Casimir bounds for Cr₈Fe₂ as a 10-site fragment of the face-centred cubic lattice

Sites 1…6, 8, 9 are Cr³⁺ (s = 3/2); sites 7, 10 are Fe³⁺ (s = 5/2). H = Σ J Sᵢ·Sⱼ over 18 bonds (model values, cm⁻¹):
J = 30 on 1–7, 2–7, 5–10, 6–10, 7–8, 7–9, 8–10, 9–10
J = 8 on 1–8, 2–9, 3–8, 4–9, 5–8, 6–9
J = 4 on 1–3, 2–4, 3–5, 4–6
Bound E₀, the lowest of its 2,359,296 energies, by splitting H into solvable pieces.

Bounds are rounded outwards (lower ones down, upper ones up). Gaps, the slack and its shares come from the printed numbers.

If H is a sum of pieces, E₀ is at least the sum of their lowest eigenvalues. S(A) sums the spins on the sites A, so S(A)² = Σ s(s+1) + 2Σ Sᵢ·Sⱼ. Two such spins of sizes a and b, coupled to c (written a ⊗ b → c), have S(A)·S(B) = [c(c+1) − a(a+1) − b(b+1)]/2. Images are under the 4 symmetries generated by (1 2)(3 4)(5 6)(8 9) and (1 5)(2 6)(7 10).

Minimizing each bond, E₀ ≥ −4×4×(3/2)×(3/2 + 1) − 8×30×(3/2)×(5/2 + 1) − 6×8×(3/2)×(3/2 + 1) = −1500. That would need S₈·S(1,3,5,7,10) = −3×3.75 − 2×5.25 = −21.75, below its minimum −15.75.

A star is a site with some of its neighbours. A linear program shares the couplings among stars:
  27 S₇·S(1,2,8,9) ≥ −27×(5/2)×(6 + 1) = −472.5; likewise S₁₀·S(5,6,8,9)
  3 S₈·S(1,3,5,7) ≥ −3×(3/2)×(7 + 1) = −36; likewise S₈·S(1,3,5,10), S₉·S(2,4,6,7) and S₉·S(2,4,6,10)
  2 S₁·S(3,7,8) ≥ −2×(3/2)×(11/2 + 1) = −19.5; likewise S₂·S(4,7,9), S₅·S(3,8,10) and S₆·S(4,9,10)
  2 S₃·S(1,5,8) ≥ −2×(3/2)×(9/2 + 1) = −16.5; likewise S₄·S(2,6,9)
  S₇·S(1,2) ≥ −(5/2)×(3 + 1) = −10; likewise S₁₀·S(5,6)
Pairs in several pieces get their full J: 2×2 = 4 on 1–3; 27 + 2 + 1 = 30 on 1–7; 2×3 + 2 = 8 on 1–8, 3–8; 27 + 3 = 30 on 7–8 (and pairs equivalent by symmetry). So E₀ ≥ −2×472.5 − 4×36 − 4×19.5 − 2×16.5 − 2×10 = −1220. No weights do better: ⟨Sᵢ·Sⱼ⟩ = −2.375 on 1–3, 1–8, 2–4, 2–9, 3–5, 4–6, 5–8, 6–9; −5 on 1–7, 2–7, 5–10, 6–10; −3.5 on 3–8, 4–9; −3.75 on 7–8, 7–9, 8–10, 9–10 obeys all such inequalities at this energy. But it makes S(1,7,8)² = 16.25 + 2×(−5 − 2.375 − 3.75) = −6, below its minimum 0.75.

Adding triangles:
  22 S₇·S(1,2,8,9) ≥ −22×(5/2)×(6 + 1) = −385; likewise S₁₀·S(5,6,8,9)
  4 S(1,7,8)² ≥ 4×(1/2)×(3/2) = 3; likewise S(2,7,9)², S(5,8,10)² and S(6,9,10)²
  4 S₃·S(1,8) ≥ −4×(3/2)×(3 + 1) = −24; likewise S₃·S(5,8), S₄·S(2,9) and S₄·S(6,9)
Pairs in several pieces get their full J: 22 + 8 = 30 on 1–7, 7–8; 2×4 = 8 on 3–8 (and pairs equivalent by symmetry). Subtract the squares' s(s+1) terms, 16×8.75 + 32×3.75 = 260. So E₀ ≥ −2×385 + 4×3 − 4×24 − 260 = −1114. Bicliques such as S(1,5)·S(3,8) gain nothing.

S(A)², S(B)² and S(A)·S(B) commute, so mixed pieces are solvable too, bonded or not:
  30 S₇·S(1,2,8,9) + 3 S(1,2,8,9)² is least at 5/2 ⊗ 6 → 7/2: 30×(−17.5) + 3×42 = −399 [2 images]
  4 S₃·S(1,8) + S(1,8)² is least at 3/2 ⊗ 3 → 3/2: 4×(−6) + 12 = −12 [4 images]
  −6 S₁·S₂ ≥ −6×(3/2)×(3/2) = −13.5; likewise S₅·S₆
  −6 S₁·S₉ ≥ −6×(3/2)×(3/2) = −13.5; likewise S₂·S₈, S₅·S₉ and S₆·S₈
  −12 S₈·S₉ ≥ −12×(3/2)×(3/2) = −27
Pairs in several pieces get their full J: 6 − 6 = 0 on 1–2, 1–9; 6 + 2 = 8 on 1–8; 2×4 = 8 on 3–8; 2×6 − 12 = 0 on 8–9 (and pairs equivalent by symmetry). Subtract the squares' s(s+1) terms, 32×3.75 = 120. So E₀ ≥ −2×399 − 4×12 − 2×13.5 − 4×13.5 − 27 − 120 = −1074.

Any state's mean energy bounds E₀ from above. A collinear state with 3, 4, 7, 10 down frustrates 1–8, 2–9, 5–8, 6–9 and gives −8×112.5 − 2×18 − 4×9 + 4×18 = −900. In a coupled state Sᵢ acts as gᵢS(A) (projection theorem), with g = 1 at first. Joining A to B adds the energy K times the product S(A)·S(B), where K = Σ J gᵢgⱼ over the bonds between them:
  Align S(1,2,8,9) to 6: g = 1/4, inner bonds 2×8×2.25 = 36.
  Align S(3,4,10) to 11/2: g = 3/11 for s = 3/2 and 5/11 for s = 5/2.
  Align S(5,6) to 3: g = 1/2.
  S(1,2,8,9) with S₇, 6 ⊗ 5/2 → 7/2: product (15.75 − 42 − 8.75)/2 = −17.5, K = 4×30×(1/4) = 30, energy −525; g scales by (42 − 17.5)/15.75 = 14/9 and −5/9.
  S(1,2,7,8,9) with S(5,6), 7/2 ⊗ 3 → 13/2: product (48.75 − 15.75 − 12)/2 = 10.5, K = 2×8×(7/18)×(1/2) = 28/9, energy 98/3; g scales by (15.75 + 10.5)/48.75 = 7/13 and 6/13.
  S(1,2,5…9) with S(3,4,10), 13/2 ⊗ 11/2 → 1: product (2 − 48.75 − 35.75)/2 = −41.25, K = 2×4×(49/234)×(3/11) + 2×4×(3/13)×(3/11) + 2×30×(3/13)×(5/11) + 2×8×(49/234)×(3/11) + 2×30×(49/234)×(5/11) = 458/33, energy −572.5.
So E₀ ≤ 36 − 525 + 98/3 − 572.5 = −6173/6, with S = 1.

method | certified E₀ | relative gap to −1046.7
18 bonds | ≥ −1500.0 | 43%
+ 98 stars | ≥ −1220.0 | 17%
+ 8 triangles | ≥ −1114.0 | 6.4%
+ 7 bicliques | ≥ −1114.0 | 6.4%
13 pieces as above | ≥ −1074.0 | 2.6%
SDP, ⟨O†O⟩ ≥ 0 for O linear in the spins (16 moments, <0.1 s) | ≥ −1374.8 | 31%
SDP, O quadratic (308 moments, 0.3 s) | ≥ −1048.1 | 0.13%
collinear | ≤ −900.0 | 14%
coupled | ≤ −1028.8 | 1.7%
matrix-product state (80 multiplets kept, S = 1, 2 s) | ≤ −1046.7 | 0

Uncertified ⟨Sᵢ·Sⱼ⟩, averaged over images, in the matrix-product state (coupled state in brackets): −2.56 (−2.48) on 1–3, −4.46 (−4.35) on 1–7, 2.17 (2.15) on 1–8, −2.49 (−2.36) on 3–8, −4.17 (−4.15) on 7–8. The last split's slack, −1046.7 + 1074 = 27.3, divides among its pieces by how far their means in that state (from unrounded correlations) exceed their minima:
piece | mean | minimum | share with images
4 S₃·S(1,8) + S(1,8)² | −8.36 | −12 | 53%
30 S₇·S(1,2,8,9) + 3 S(1,2,8,9)² | −393.96 | −399 | 37%
−6 S₁·S₉ | −12.92 | −13.5 | 8%
−12 S₈·S₉ | −26.83 | −27 | 1%
−6 S₁·S₂ | −13.44 | −13.5 | <0.5%
Rounding makes the shares total 99%.